Casimir bounds for Ni₈Cu₇ as a 15-site fragment of the square lattice

Sites 1, 3, 4, 6, 8, 9, 10 are Cu²⁺ (s = 1/2); sites 2, 5, 7, 11…15 are Ni²⁺ (s = 1). H = Σ J Sᵢ·Sⱼ over 20 bonds (model values, cm⁻¹):
J = 40 on 1–2, 1–4, 2–3, 3–6, 4–5, 4–8, 5–6, 5–9, 6–10, 7–8, 8–9, 8–13, 9–10, 10–11, 10–14
J = 10 on 2–5, 7–12, 11–15, 12–13, 14–15
Bound E₀, the lowest of its 839,808 energies, by splitting H into solvable pieces.

Bounds are rounded outwards (lower ones down, upper ones up). Gaps, the slack and its shares come from the printed numbers.

If H is a sum of pieces, E₀ is at least the sum of their lowest eigenvalues. S(A) sums the spins on the sites A, so S(A)² = Σ s(s+1) + 2Σ Sᵢ·Sⱼ. Two such spins of sizes a and b, coupled to c (written a ⊗ b → c), have S(A)·S(B) = [c(c+1) − a(a+1) − b(b+1)]/2. Images are under the 8 symmetries generated by (11 14) and (1 3)(4 6)(7 11)(8 10)(12 15)(13 14).

Minimizing each bond, E₀ ≥ −9×40×(1/2)×(1 + 1) − 6×40×(1/2)×(1/2 + 1) − 5×10×1×(1 + 1) = −640. That would need S₅·S(2,4,6,9) = −2 − 3×1 = −5, below its minimum −3.5.

A star is a site with some of its neighbours. A linear program shares the couplings among stars:
  10 S₅·S(2,4,6,9) ≥ −10×1×(5/2 + 1) = −35
  40 S₈·S(4,7,9,13) ≥ −40×(1/2)×(3 + 1) = −80; likewise S₁₀·S(6,9,11,14)
  30 S₅·S(4,6,9) ≥ −30×1×(3/2 + 1) = −75
  40 S₁·S(2,4) ≥ −40×(1/2)×(3/2 + 1) = −50; likewise S₃·S(2,6)
  10 S₁₂·S(7,13) ≥ −10×1×(2 + 1) = −30; likewise S₁₅·S(11,14)
Pairs in several pieces get their full J: 30 + 10 = 40 on 4–5, 5–9 (and pairs equivalent by symmetry). So E₀ ≥ −35 − 2×80 − 75 − 2×50 − 2×30 = −430. Bicliques such as S(1,5)·S(2,4) gain nothing.

Any state's mean energy bounds E₀ from above. A collinear state with 2, 4, 6, 7, 9, 11, 13, 14 down satisfies every bond and gives −9×20 − 11×10 = −290. In a coupled state Sᵢ acts as gᵢS(A) (projection theorem), with g = 1 at first. Joining A to B adds the energy K times the product S(A)·S(B), where K = Σ J gᵢgⱼ over the bonds between them:
  Align S(2,4) to 3/2: g = 1/3 for s = 1/2 and 2/3 for s = 1.
  Align S(7,13) to 2: g = 1/2.
  Align S(8,12) to 3/2: g = 1/3 for s = 1/2 and 2/3 for s = 1.
  Align S(10,15) to 3/2: g = 1/3 for s = 1/2 and 2/3 for s = 1.
  Align S(11,14) to 2: g = 1/2.
  S(7,13) with S(8,12), 2 ⊗ 3/2 → 1/2: product (0.75 − 6 − 3.75)/2 = −4.5, K = 2×40×(1/3)×(1/2) + 2×10×(1/2)×(2/3) = 20, energy −90; g scales by (6 − 4.5)/0.75 = 2 and −1.
  S₁ with S(2,4), 1/2 ⊗ 3/2 → 1: product (2 − 0.75 − 3.75)/2 = −1.25, K = 40×(2/3) + 40×(1/3) = 40, energy −50; g scales by (0.75 − 1.25)/2 = −1/4 and 5/4.
  S(1,2,4) with S₆, 1 ⊗ 1/2 → 3/2: product (3.75 − 2 − 0.75)/2 = 0.5, K = 0, energy 0; g scales by (2 + 0.5)/3.75 = 2/3 and 1/3.
  S(1,2,4,6) with S₃, 3/2 ⊗ 1/2 → 1: product (2 − 3.75 − 0.75)/2 = −1.25, K = 40×(5/9) + 40×(1/3) = 320/9, energy −400/9; g scales by (3.75 − 1.25)/2 = 5/4 and −1/4.
  S(1,2,3,4,6) with S₉, 1 ⊗ 1/2 → 3/2: product (3.75 − 2 − 0.75)/2 = 0.5, K = 0, energy 0; g scales by (2 + 0.5)/3.75 = 2/3 and 1/3.
  S(1,2,3,4,6,9) with S₅, 3/2 ⊗ 1 → 1/2: product (0.75 − 3.75 − 2)/2 = −2.5, K = 10×(25/54) + 40×(25/108) + 40×(5/18) + 40×(1/3) = 115/3, energy −575/6; g scales by (3.75 − 2.5)/0.75 = 5/3 and −2/3.
  S(1…6,9) with S(11,14), 1/2 ⊗ 2 → 5/2: product (8.75 − 0.75 − 6)/2 = 1, K = 0, energy 0; g scales by (0.75 + 1)/8.75 = 1/5 and 4/5.
  S(1…6,9,11,14) with S(10,15), 5/2 ⊗ 3/2 → 1: product (2 − 8.75 − 3.75)/2 = −5.25, K = 40×(5/54)×(1/3) + 40×(1/9)×(1/3) + 2×40×(1/3)×(2/5) + 2×10×(2/5)×(2/3) = 1516/81, energy −2653/27; g scales by (8.75 − 5.25)/2 = 7/4 and −3/4.
  S(1…6,9,10,11,14,15) with S(7,8,12,13), 1 ⊗ 1/2 → 3/2: product (3.75 − 2 − 0.75)/2 = 0.5, K = 40×(−1/3)×(175/1296) + 40×(−1/3)×(7/36) = −2135/486, energy −2135/972.
So E₀ ≤ −90 − 50 − 400/9 − 575/6 − 2653/27 − 2135/972 < −380.73, with S = 3/2.

method | certified E₀ | relative gap to −403.60
20 bonds | ≥ −640.00 | 59%
+ 57 stars | ≥ −430.00 | 6.5%
+ 6 bicliques | ≥ −430.00 | 6.5%
+ mixtures of S(A)², S(B)², S(A)·S(B) on pairs, ≤ 6 connected sites, stars or bicliques (0.4 s) | ≥ −430.00 | 6.5%
SDP, ⟨O†O⟩ ≥ 0 for O linear in the spins (44 moments, <0.1 s) | ≥ −720.91 | 79%
SDP, O quadratic (1504 moments, 3 s) | ≥ −407.43 | 0.95%
collinear | ≤ −290.00 | 28%
coupled | ≤ −380.73 | 5.7%
matrix-product state (80 multiplets kept, S = 3/2, 2 s) | ≤ −403.60 | 0

Uncertified ⟨Sᵢ·Sⱼ⟩, averaged over images, in the matrix-product state (coupled state in brackets): −0.878 (−0.764) on 1–2, −0.309 (−0.417) on 1–4, −0.890 (−1.157) on 2–5, −0.758 (−0.637) on 4–5, −0.240 (−0.092) on 4–8, −0.757 (−0.833) on 5–9, −0.690 (−0.725) on 7–8, −1.475 (−1.450) on 7–12, −0.252 (−0.113) on 8–9. The last split's slack, −403.6 + 430 = 26.4, divides among its pieces by how far their means in that state (from unrounded correlations) exceed their minima:
piece | mean | minimum | share with images
40 S₈·S(4,7,9,13) | −74.9 | −80 | 39%
30 S₅·S(4,6,9) | −68.2 | −75 | 26%
40 S₁·S(2,4) | −47.47 | −50 | 19%
10 S₅·S(2,4,6,9) | −31.6 | −35 | 13%
10 S₁₂·S(7,13) | −29.50 | −30 | 4%
Rounding makes the shares total 101%.